Bottom of the lowest band, from local energies, in a tetragonal lattice with space group P4₂cm

A particle in the infinite continuum has H = −∇² + V, where

V = 0.1 C₁ − 0.2 C₂ + 0.3 C₃
C₁ = cos x + cos y
C₂ = sin 2z
C₃ = sin x sin y cos z

The coordinates are the phases bᵢ·r of the cell's reciprocal basis, so ∇² = ∂x² + ∂y² + 0.25∂z², with energies in units of ħ²b₁²/2m. Reciprocal vectors G = (h, j, l) have integer entries, and |G|² = h² + j² + 0.25l². Bound the least energy E₀, which is measured from V's mean.

Bounds are rounded outwards (lower ones down, upper ones up). Percentages come from the printed numbers.

Term by term V ≥ −(0.1×2 + 0.2×1 + 0.3×1) = −0.7, and subdividing the cell proves V ≥ v = −0.475. To improve on E₀ ≥ −0.475, write H = (∇ + ∇S)†·(∇ + ∇S) + ε, with S real and periodic. Here ε = V + ∇²S − |∇S|² is the local energy of exp(−S). The first term is nonnegative and annihilates exp(−S), so min ε ≤ E₀ ≤ max ε (Barta).

Build S from C₁, C₂ and C₃. Each symmetrized wave C below has −∇²C = tC, so its coefficient in ∇Cᵢ·∇Cⱼ is that in CᵢCⱼ times (tᵢ + tⱼ − t)/2.

wave | t | size at most
C₁ | 1 | 2
C₂ | 1 | 1
C₃ | 2.25 | 1
C₄ = cos 2z | 1 | 1
C₅ = cos x cos y | 2 | 1
C₆ = cos x sin 2z + cos y sin 2z | 2 | 2
C₇ = sin x sin y sin z | 2.25 | 1
C₈ = cos 2x + cos 2y | 4 | 2
C₉ = cos 4z | 4 | 1
C₁₀ = sin x sin y sin 3z | 4.25 | 1
C₁₁ = cos 2x cos 2z + cos 2y cos 2z | 5 | 2
C₁₂ = sin 2x sin y cos z + sin x sin 2y cos z | 5.25 | 2
C₁₃ = cos 2x cos 2y | 8 | 1
C₁₄ = cos 2x cos 2y cos 2z | 9 | 1

C₁² = 1 + 2 C₅ + (1/2) C₈, so |∇C₁|² = 1 − (1/2) C₈
C₁C₂ = C₆, so ∇C₁·∇C₂ = 0
C₁C₃ = (1/2) C₁₂, so ∇C₁·∇C₃ = −(1/2) C₁₂
C₂² = 1/2 − (1/2) C₉, so |∇C₂|² = 1/2 + (1/2) C₉
C₂C₃ = (1/2) C₇ + (1/2) C₁₀, so ∇C₂·∇C₃ = (1/4) C₇ − (1/4) C₁₀
C₃² = 1/8 + (1/8) C₄ − (1/8) C₈ − (1/8) C₁₁ + (1/8) C₁₃ + (1/8) C₁₄, so |∇C₃|² = 9/32 + (7/32) C₄ − (1/32) C₈ + (1/32) C₁₁ − (7/32) C₁₃ − (9/32) C₁₄

For S = s₁C₁ + s₂C₂ + s₃C₃, ε has mean −s₁² − 0.5 s₂² − 0.28125 s₃², and its terms include C₁ times 0.1 − s₁, C₂ times −0.2 − s₂ and C₃ times 0.3 − 2.25 s₃.

The coefficients 0.1, −0.2 and 2/15 would make ∇²S cancel V. Tuned for a term-by-term estimate, S = 0.1 C₁ − 0.2 C₂ + 0.13 C₃ gives
ε = −0.034753125 + 0.0075 C₃ − 0.003696875 C₄ + 0.013 C₇ + 0.005528125 C₈ − 0.02 C₉ − 0.013 C₁₀ − 0.000528125 C₁₁ + 0.013 C₁₂ + 0.003696875 C₁₃ + 0.004753125 C₁₄.
The waves add up to at most 0.10376 in size, so E₀ ≥ −0.1386.

Tuned for the true minimum, S = 0.091 C₁ − 0.18 C₂ + 0.13 C₃ gives
ε = −0.029234125 + 0.009 C₁ − 0.02 C₂ + 0.0075 C₃ − 0.003696875 C₄ + 0.0117 C₇ + 0.004668625 C₈ − 0.0162 C₉ − 0.0117 C₁₀ − 0.000528125 C₁₁ + 0.01183 C₁₂ + 0.003696875 C₁₃ + 0.004753125 C₁₄.
At (π/2, π/2, 3π/2), ε ≈ −0.0766, and subdivision proves −0.0804 ≤ ε ≤ 0.039 everywhere.

Since min ε is concave in S, it can be maximized numerically, and then proved by subdivision. The listed waves join S in order of their terms' sizes in the last ε above. The shortfall is measured from the upper end of −0.034583 ≤ E₀ ≤ −0.034582, which Ritz's method and a Schur complement give in 610 fully symmetric functions (the ground state is positive, so it has that symmetry).

waves in S | rounded coefficients of C₁, C₂, C₃ | E₀ ≥ | relative shortfall | time
C₁, C₂ and C₃ | 0.090, −0.17, 0.13 | −0.0792 | 129% | 0.1 s
+ C₉, C₁₂ | 0.094, −0.19, 0.13 | −0.0597 | 73% | 0.2 s
+ C₇, C₈, C₁₀ | 0.099, −0.20, 0.13 | −0.0460 | 33% | 0.2 s
+ C₄, C₅, C₆, C₁₁, C₁₃, C₁₄ | 0.099, −0.20, 0.13 | −0.0381 | 10% | 1.0 s
+ 14 more from the previous row's ε | 0.099, −0.20, 0.13 | −0.0358 | 3.5% | 1.1 s

Second-order perturbation theory gives −0.1²×1/1 − 0.2²×(1/2)/1 − 0.3²×(1/8)/2.25 ≈ −0.03500, which is provably too low, by about 1.2% of |E₀|.

Scale V by λ, and compare the first row's bound and relative shortfall with those of the Schur complement on the 9 functions of least t, which lowers λV among the rest to a floor proved afresh for each λ. Barta's bounds use the unrounded coefficients.

λ | E₀ at most | floor of λV | rounded coefficients in S | Barta | Schur
0.25 | −0.002185824 | −0.119 | 0.025, −0.049, 0.033 | −0.00562 (157%) | −0.002185839 (0.00069%)
1 | −0.034582 | −0.475 | 0.090, −0.17, 0.13 | −0.0792 (129%) | −0.034598 (0.046%)
4 | −0.482 | −1.9 | 0.25, −0.44, 0.41 | −0.750 (56%) | −0.495 (2.7%)
16 | −4.09 | −7.6 | 0.52, −0.99, 1.1 | −4.72 (15%) | −6.02 (47%)

Barta's bound is the higher only at λ = 16.